Casimir bounds for Cu₄Ni₄ as a ring of 8 with third-neighbour bonds

Sites 1, 3, 5, 7 are Cu²⁺ (s = 1/2); sites 2, 4, 6, 8 are Ni²⁺ (s = 1). H = Σ J Sᵢ·Sⱼ over 16 bonds (model values, cm⁻¹):
J = 20 on 1–2, 1–4, 1–6, 1–8, 2–3, 2–5, 2–7, 3–4, 3–6, 3–8, 4–5, 4–7, 5–6, 5–8, 6–7, 7–8
Bound E₀, the lowest of its 1296 energies, by splitting H into solvable pieces.

Bounds are rounded outwards (lower ones down, upper ones up). Gaps come from the printed bounds.

If H is a sum of pieces, E₀ is at least the sum of their lowest eigenvalues. S(A) sums the spins on the sites A, so S(A)² = Σ s(s+1) + 2Σ Sᵢ·Sⱼ. Two such spins of sizes a and b, coupled to c (written a ⊗ b → c), have S(A)·S(B) = [c(c+1) − a(a+1) − b(b+1)]/2. Images are under the 576 symmetries generated by (6 8), (5 7), (4 6), (3 5), (2 4) and (1 3).

Minimizing each bond, E₀ ≥ −16×20×(1/2)×(1 + 1) = −320. That would need S₁·S(2,4,6,8) = −4×1 = −4, below its minimum −2.5.

A star is a site with some of its neighbours. A linear program shares the couplings among stars:
  20 S₁·S(2,4,6,8) ≥ −20×(1/2)×(4 + 1) = −50; likewise S₃·S(2,4,6,8), S₅·S(2,4,6,8) and S₇·S(2,4,6,8)
So E₀ ≥ −4×50 = −200.

Any state's mean energy bounds E₀ from above. A collinear state with 2, 4, 6, 8 down satisfies every bond and gives −16×10 = −160. In a coupled state Sᵢ acts as gᵢS(A) (projection theorem), with g = 1 at first. Joining A to B adds the energy K times the product S(A)·S(B), where K = Σ J gᵢgⱼ over the bonds between them:
  Align S(1,3,5,7) to 2: g = 1/4.
  Align S(2,4,6,8) to 4: g = 1/4.
  S(1,3,5,7) with S(2,4,6,8), 2 ⊗ 4 → 2: product (6 − 6 − 20)/2 = −10, K = 16×20×(1/4)×(1/4) = 20, energy −200.
So E₀ ≤ −200, with S = 2.

method | certified E₀ | relative gap to −200.00
16 bonds | ≥ −320.00 | 60%
+ 88 stars | ≥ −200.00 | 0
SDP, ⟨O†O⟩ ≥ 0 for O linear in the spins (3 moments, <0.1 s) | ≥ −391.92 | 96.0%
SDP, O quadratic (13 moments, <0.1 s) | ≥ −200.0001 | <0.001%
collinear | ≤ −160.00 | 20%
coupled | ≤ −200.00 | 0

The bounds meet: E₀ = −200 cm⁻¹ exactly, and the coupled state minimizes every piece of the last split at once.